¹⁹F in the d5/2–s1/2 shell model with a surface delta force

¹⁹F is modelled as one proton and two neutrons outside an inert ¹⁶O core, in the finite basis of the orbits 0d5/2 and 1s1/2 at ε = 0 and 0.9 MeV. They interact only through the surface delta force −4πA δ(Ω₁₂), with all radial integrals set to 1 and A = 0.5 MeV for pairs of isospin 0 and 0.7 MeV for isospin 1. Bound the ground-state energy E, the lowest of 34 levels.

After allowing for any numerical error, bounds are rounded outwards (lower ones down, upper ones up). Gaps come from the printed numbers.

Diagonal elements of the interaction V, in MeV:
d5/2–d5/2, J = 0…5: −2.10, −0.81, −0.48, −0.46, −0.20, −0.71
d5/2–s1/2, J = 2, 3: −0.40, −1.00 (T = 0) and −0.84, 0 (T = 1)
s1/2–s1/2, J = 0, 1: −0.70, −0.50
Between J = 0 pairs in d5/2, s1/2, V ≈ [−2.10, −1.21; −1.21, −0.70].

Average over all determinants of protons (d5/2)¹, neutrons (d5/2)². Pair counts times means of the unrounded V, isospin 0 then 1, are (7/6)·(−0.642857) + (11/6)·(−0.420000) for d5/2–d5/2. With Σε = 0, this centroid gives E ≤ −1.51.

H is the sum over 3 pairs of V + (ε₁ + ε₂)/2, whose lowest eigenvalues, with their (J, T), are at least −2.622 (0, 1), −1.170 (3, 0), −1.072 (2, 1) and −1.055 (1, 0). So E ≥ 3·(−2.622) ≥ −7.87.

Minimizing ⟨H⟩ over two-body density matrices that obey necessary conditions gives a lower bound. Coupled to good angular momentum, the matrix has 16 entries, with ⟨T²⟩ ≥ 3/4. D, Q and G require ⟨O†O⟩ ≥ 0 for O = aa, a†a† and a†a, and T1 and T2 require ⟨O†O + OO†⟩ ≥ 0 for a†a†a† and a†a†a, in blocks labelled by the rank and isospin of O. Where a row's optimum clearly violates a block not yet imposed, one is named.
conditions | blocks, largest size | E ≥ | gap | violated eigenvalue | time
D | 8, 2 | −7.87 | 124% | G(1, 0): −0.21 | 10 ms
DQ | 16, 2 | −7.87 | 124% | G(1, 0): −0.21 | 20 ms
DG | 20, 3 | −5.54 | 42% | T2(5/2, 1/2): −0.013 | 30 ms
DQG | 28, 3 | −5.54 | 42% | T2(5/2, 1/2): −0.013 | 30 ms
+T1 | 40, 6 | −5.54 | 42% | T2(5/2, 1/2): −0.013 | 40 ms
+T2 | 55, 18 | −5.42 | 38% | – | 0.1 s
From above, Hartree–Fock (80 ms) gives −3.26 and diagonalization (34 states, 6 ms) gives −4.35. So −5.42 ≤ E ≤ −4.35 MeV, with the lower bound from the +T2 row, whose own certificate isn't printed. Gaps to that upper bound are shares of 2.84 MeV, the trial state's gain below the centroid.

In the trial state, the DQG certificate's squares make up its gap of 1.19 MeV (G 82%, D 18%). Of its 12 G blocks, these matter most. Listed, from unrounded values, are the lowest eigenvalue at the DQ optimum, the MeV lost if the block is dropped, its squares' value in the trial state, and the main transitions in its leading square.
block | eigenvalue | loss | value | transitions
(1, 0) | −0.21 | 0.28 | 0.27 | 87% d5/2→d5/2, 13% s1/2→s1/2
(5, 0) | −0.21 | 0.046 | 0.30 | 100% d5/2→d5/2
(3, 0) | −0.21 | 0.036 | 0.32 | 53% s1/2→d5/2, 28% d5/2→s1/2, 19% d5/2→d5/2
(2, 0) | −0.15 | 0.012 | 0.08 | 63% s1/2→d5/2, 37% d5/2→s1/2

The orbits' occupations (uncertified), and the number of pairs in the fullest J = 0 isotriplet, with I the total spin:
optimum | d5/2 | s1/2 | pairs | ⟨I²⟩
DQ | 2.53 | 0.47 | 3.00 | −22.5
DQG | 2.54 | 0.46 | 1.61 | 0.4
+T1 | 2.54 | 0.46 | 1.61 | 0.4
+T2 | 2.52 | 0.48 | 1.54 | 0.2
Hartree–Fock | 2.47 | 0.53 | 0.39 | 14.6
diagonalization | 2.63 | 0.37 | 1.00 | 8.8
The +T2 optimum is still no state, as an odd number of nucleons has ⟨I²⟩ ≥ 3/4.

The lowest level of each of these spins, with the same H, has these two lower bounds and upper bound:
I | DQG | +T2 | E ≤
1/2 | −5.54 | −5.41 | −4.06
3/2 | −5.46 | −5.28 | −2.48
5/2 | −5.31 | −5.04 | −4.35
7/2 | −5.02 | −4.52 | −1.99
9/2 | −4.16 | −3.77 | −2.59
11/2 | −2.91 | −2.80 | −1.34
13/2 | −1.38 | −1.38 | −1.37
These figures can't order I = 1/2, 3/2 or 7/2 against I = 5/2. Above the I = 5/2 level, I = 9/2 lies at 0.58 to 2.45, I = 13/2 lies at 2.97 to 3.67 and I = 11/2 lies at 1.55 to 3.70 MeV.